A two-dimensional donor with Rashba coupling, in a Zeeman field

In effective atomic units, H = ½p² + 0.25(σ_xp_y − σ_yp_x) − 0.1σ_z − 1/r, with Pauli matrices σ. Enclose E, the lowest level with J_z = L_z + σ_z/2 = 3/2, in the 2D continuum.

Bounds, including intermediate ones, are rounded outwards (lower ones down, upper ones up), and each ε up to which W ≥ 0 is proved is rounded down. Gaps and percentages come from the printed numbers.

Without the attraction, H₀ has the lowest band ½p² − √((0.25p_y)² + (0.25p_x)² + 0.1²). At its minimum the spin lies along the field, and the energy is E₀ = −0.1.

Absorbing the coupling into a matrix gauge field costs at most (0.0625 + 0.0625)/2, so the diamagnetic inequality gives E ≥ −2 − 0.0625 − 0.1 = −2.1625. Giving 0.37p² to the attraction puts its lowest level in this sector, n = 3/2, at −(2/9)/0.74. Then the band of H₀ − 0.37p² starts at −0.25²/0.52 − 0.26·0.1²/0.125 ≥ −0.1410. Together, E ≥ −0.4414. From above, the trial function r e^(−λr) with n, m, spin = 3/2, 1, ↑ has ⟨H⟩ = 0.5λ² − (2/3)λ − 0.1, and λ = 0.67 gives E ≤ −0.3222.

To prove E ≥ ε, show that H − ε has no negative eigenvalue. For a share t of the kinetic energy, write H − ε = [t(p² + λ²)/2 − 1/r] + W. The bracket is diagonal in the Sturmians, which are Coulomb functions with the common exponent λ and ⟨1/r⟩ = 1. Its entries are tλn − 1, with n = radial nodes + |m| + ½, so only the first few are negative. If W ≥ 0, then W ≥ WP(PWP)⁻¹PW for any projector P (Aronszajn), and with P on a few Sturmians that leaves a finite matrix. For one function φ, with w = ⟨s, Wφ⟩ on each Sturmian s, the determinant changes sign, so that one negative eigenvalue is lifted, if ⟨φ, Wφ⟩ + Σw²/(tλn − 1) < 0. Sturmians left out of a table have w = 0.

Take t = 0.665, λ = 0.9 and ε = −0.39. Then the band of H₀ − 0.3325p² starts at −0.25²/0.67 − 0.335·0.1²/0.125 ≥ −0.12009. That is at least ε + tλ²/2 = −0.120675, so W ≥ 0. For the single Sturmian φ with n, m, spin = 3/2, 1, ↑,
  Wφ = [0.45225/r − 0.015 + 0.25(σ_xp_y − σ_yp_x) − 0.1σ_z]φ.
The table has each operator's element between s and φ at λ = 1. By scaling, w is their sum with the weights −0.015/0.9 ≈ −0.016667, 0.25 and −0.1/0.9 ≈ −0.11111, plus 0.45225 for s = φ.
s (n, m, spin) | overlap | σ_xp_y − σ_yp_x | σ_z | w | tλn − 1 | w²/(tλn − 1)
3/2, 1, ↑ | 3/2 | 0 | 3/2 | 0.26058 | −0.10225 | −0.66408
5/2, 1, ↑ | −√3/2 | 0 | −√3/2 | 0.11066 | 0.49625 | 0.024676
5/2, 2, ↓ | 0 | √3 | 0 | 0.43301 | 0.49625 | 0.37783
The last column and ⟨φ, Wφ⟩ = 0.26058 add up to −9.9e-4 < 0. That lifts the bracket's only negative entry, so E ≥ −0.39.

A mixture φ = Σ c·s does better, at t = 0.65, λ = 0.9 and ε = −0.383. Then the band of H₀ − 0.325p² starts at −0.25²/0.7 − 0.35·0.1²/0.125 ≥ −0.11729. That covers ε + tλ²/2 = −0.11975. With ⟨X⟩ for ⟨s, Xφ⟩ at λ = 0.9,
  w = ⟨s, Wφ⟩ = 0.315·n·c − 0.022⟨1⟩ + 0.25⟨σ_xp_y − σ_yp_x⟩ − 0.1⟨σ_z⟩.
s (n, m, spin) | c | ⟨1⟩ | ⟨σ_xp_y − σ_yp_x⟩ | ⟨σ_z⟩ | w | tλn − 1 | w²/(tλn − 1)
3/2, 1, ↑ | 10 | 17.63 | −5.196 | 17.63 | 1.275 | −0.1225 | −13.27
5/2, 1, ↑ | −1 | −12.40 | 0 | −12.40 | 0.7253 | 0.4625 | 1.137
5/2, 2, ↓ | −3 | −8.333 | 17.32 | 8.333 | 1.318 | 0.4625 | 3.756
7/2, 1, ↑ | 0 | 1.571 | 2.121 | 1.571 | 0.3386 | 1.0475 | 0.1095
7/2, 2, ↓ | 0 | 3.727 | −2.236 | −3.727 | −0.2683 | 1.0475 | 0.069
Here Σ cw = 8.071 and the last column sums to −8.199. Their total is negative, so E ≥ −0.383.

Now P takes all Sturmians with n ≤ N. The upper bound is Rayleigh–Ritz's in the same shells, with its own λ, and both are checked in interval arithmetic.
N | functions | λ | t | lower | upper | gap/binding | seconds, given λ
3/2 | 1 | 0.85 | 0.711 | −0.3887 | −0.322 | 0.24 | 0.01
5/2 | 3 | 0.85 | 0.7 | −0.38209 | −0.38147 | 0.0022 | 0.009
7/2 | 5 | 0.9 | 0.65 | −0.3819760 | −0.381937 | 1.4e-4 | 0.008
11/2 | 9 | 0.9 | 0.65 | −0.381968575 | −0.381968554 | 7.4e-8 | 0.009
The binding energy obeys 0.281968554 ≤ E₀ − E ≤ 0.281968575, and relative gaps use its lower end. The earlier lower bounds fall short of the best upper one by 631% (diamagnetic inequality), 21% (shared kinetic energy), 2.8% (one-function projection) and 0.37% (mixture).

Perturbation theory from −2/9 adds −0.1 at first order, and −0.125 (|m| = 2) at second order. Its total, −0.4472, is below the best lower bound by 23% of the binding energy.

At N = 7/2 and λ = 0.9, a small t leaves more Sturmians with tλn < 1, and a large t makes W ≥ 0 fail sooner:
t | 1/(tλ) | W ≥ 0 is proved up to ε = | lower
0.07 | 15.9 | −0.1284 | none found
0.2 | 5.56 | −0.1810 | none found
0.4 | 2.78 | −0.2621 | −0.38211
0.65 | 1.71 | −0.3806 | −0.3819760
0.82 | 1.36 | −0.5202 | −0.521

The best Ritz function's moments (uncertified), with the first trial's in brackets, are ⟨1/r⟩ ≈ 0.494 (0.447), ⟨r⟩ ≈ 2.64 (2.99), ⟨σ_xp_y − σ_yp_x⟩ ≈ −0.467 (0) and ⟨σ_z⟩ ≈ 0.767 (1.00). The weights of abs(m) = 1 and 2 are 0.8835 and 0.1165.

Varying the Zeeman field:
Zeeman field | E₀ | binding at least | at most
0 | −0.03125 | 0.28524 | 0.28525
0.05 | −0.05125 | 0.29472 | 0.29473
0.1 | −0.1 | 0.28196 | 0.28197
0.2 | −0.2 | 0.26481 | 0.26482
0.4 | −0.4 | 0.24882 | 0.24883
So the binding energy isn't monotonic in it.

The sector's lowest level of H + gσ_z is concave in g, and its slope is the mean ⟨σ_z⟩. So the chords between lower bounds at ±g and E ≤ −0.381968554 enclose that mean.
g | lower at g | lower at −g | mean ≥ | ≤
0.03 | −0.359752764 | −0.405645583 | 0.740 | 0.790
0.003 | −0.379674645 | −0.384277018 | 0.7646 | 0.7695
0.0003 | −0.381738522 | −0.382198773 | 0.76677 | 0.76740